Four spin-polarized electrons on Haldane's sphere at 2l = 12 with Coulomb repulsion in graphene's n = 1 level

N = 4 spin-polarized electrons share the 13 orbitals of one Landau level on a sphere, a finite shell with l = 6. That is the value 2l = (5/2) N + 2 of the conjugate Read–Rezayi ν = 2/5 state. With n_m the number of pairs of angular momentum 2l − m (m odd), and Haldane's pseudopotentials V_m as coefficients,
H = 0.5809 n₁ + 0.3626 n₃ + 0.2906 n₅ + 0.2581 n₇ + 0.2412 n₉ + 0.2331 n₁₁.
These are the rounded values for 1/r (in units of e²/εℓ) in graphene's n = 1 level (equal parts of n = 0 and n = 1), with r the chord in magnetic lengths ℓ and radius √(11/2). There is no neutralizing background. Bound the ground-state energy E.

Bounds are rounded outwards (lower ones down, upper ones up), and the certificate's constant down. Gaps come from the printed numbers.

The 6 numbers n_m ≥ 0 sum to 6. Spread evenly over the pair states they give 2.2951, the mean energy of all 715 states. The occupations 1000000111000 of the L_z orbitals give E ≤ 1.9626. An unrestricted determinant (60 ms) gives E ≤ 1.8753. The best vector in 43 occupation states (9 ms) gives E ≤ 1.7804. Gaps to the best upper bound are given as shares of the 0.5147 gained below that mean.

Minimizing ⟨H⟩ over mean n_m, under conditions that every state obeys, bounds E from below. The rank-k density multipole has the square G_k = 4 + 2 Σ R_k(m) n_m ≥ 0, where the 6j symbol in R_k(m) = 13(−1)^m{6 6 12−m; 6 6 k} makes it a polynomial in x = (12 − m)(13 − m)/84 − 1: R₁ = x, R₂ = (84 x² + x − 28)/55.
With G₁ alone, the minimum 1.7436 has n₅ = 6, where R₁ ≈ −0.333 and G₁ = 0. Dually, with rounded multipliers, every V_m ≥ 0.3256 + 0.1050 R₁, and Σ R_k n_m ≥ −2, so E ≥ 6·0.3256 − 2·0.1050 ≥ 1.7436.
With G₁ and G₂ alone, the minimum 1.7476 has n₃ ≈ 0.112, n₅ ≈ 5.82 and n₁₁ = 7/99, where R₂ ≈ −0.500, −0.345, 0.929 and G₁ = G₂ = 0. Dually, again with rounded multipliers, every V_m ≥ 0.3760 + 0.1990 R₁ + 0.0553 R₂, so E ≥ 6·0.3760 − 2·0.2543 ≥ 1.7474.
With G₁, …, G₅ alone, the minimum 1.7490 has n₃ ≈ 0.186, n₅ ≈ 5.57 and n₇ ≈ 0.243, where R₅ ≈ 0.263, −0.377, 0.211 and G₁ = G₅ = 0.
With G₁, …, G₁₀ alone, the minimum 1.7524 has n₃ ≈ 0.301, n₅ ≈ 5.31 and n₇ ≈ 0.393, where R₉ ≈ −0.139, −0.389, 0.263 and G₁ = G₉ = 0.
Each row gives the bound, and the multipole that its minimum violates most, both from unrounded n_m.
conditions | E ≥ | gap | worst multipole | time
G_k, k ≤ 1 | 1.7436 | 7.1% | G₉ = −0.66 | <1 ms
G_k, k ≤ 2 | 1.7476 | 6.4% | G₉ = −0.54 | <1 ms
G_k, k ≤ 3 | 1.7476 | 6.4% | G₉ = −0.54 | <1 ms
G_k, k ≤ 4 | 1.7476 | 6.4% | G₉ = −0.54 | <1 ms
G_k, k ≤ 5 | 1.7490 | 6.1% | G₉ = −0.25 | <1 ms
G_k, k ≤ 6 | 1.7490 | 6.1% | G₉ = −0.25 | <1 ms
G_k, k ≤ 8 | 1.7490 | 6.1% | G₉ = −0.25 | <1 ms
G_k, k ≤ 10 | 1.7524 | 5.4% | all ≥ 0 | <1 ms
Onsager's choice, subtracting the potential's own multipole expansion, gives 1.5050 (gap 54%).

A rounded certificate for the full linear program subtracts
0.081 G₁ + 0.013 G₉
from H, leaving the constant −0.37600 and pair energies ≥ 0.35463. So E ≥ 6·0.35463 − 0.37600 ≥ 1.7517. The best trial state's excess of 0.0287 over that sits, by unrounded values, in G₉ (69%), n₉ (24%), n₁₁ (3%) and n₇ (3%), with the other 1% in smaller terms. The unrounded certificate, which isn't printed, proves the stronger 1.7524.

For cubic O, O†O + OO† has no three-body part, so it constrains the n_m too. Its positivity for O = a†a†a† (T1: 13 blocks up to 2×2, 20 ms) leaves the bound as it is. Adding O = a†a†a (T2: 17 blocks up to 6×6, 50 ms) gives 1.7790 (gap 0.27%). In all, 1.7790 ≤ E ≤ 1.7804, with the lower bound from the run with T2, whose own certificate isn't printed.

The mean n_m at each optimum, and the structure factor from all the unrounded n_m (uncertified):
m | x | spread evenly | linear program | + T1, T2 | best trial
1 | 0.57 | 1.77 | 0 | 0.00 | 0.0002
3 | 0.07 | 1.46 | 0.30 | 1.15 | 1.19
5 | −0.33 | 1.15 | 5.31 | 3.51 | 3.44
7 | −0.64 | 0.85 | 0.39 | 1.09 | 1.11
9 | −0.86 | 0.54 | 0 | 0.25 | 0.23
11 | −0.98 | 0.23 | 0 | 0.00 | 0.03
G_k/4 for k = 1, …, 12, linear program: 0, 0.03, 2.13, 1.14, 0.08, 1.21, 1.77, 0.79, 0, 0.20, 0.70, 0.95.
+ T1, T2: 0.00, 0.24, 1.78, 1.07, 0.65, 1.07, 1.22, 0.76, 0.36, 0.37, 0.60, 0.88.
Best trial: 0.00, 0.25, 1.76, 1.08, 0.65, 1.08, 1.19, 0.77, 0.38, 0.36, 0.61, 0.87.

Adding ⟨H⟩ ≤ 1.7804 and extremizing each quantity proves that every ground state has ⟨n₁⟩ ≤ 0.02, 1.11 ≤ ⟨n₃⟩ ≤ 1.24, 6.84 ≤ ⟨G₃⟩ ≤ 7.22 and G₁ ≤ 0.0154. As L(L + 1) = 42 G₁, its angular momentum is L = 0, out of a possible 18.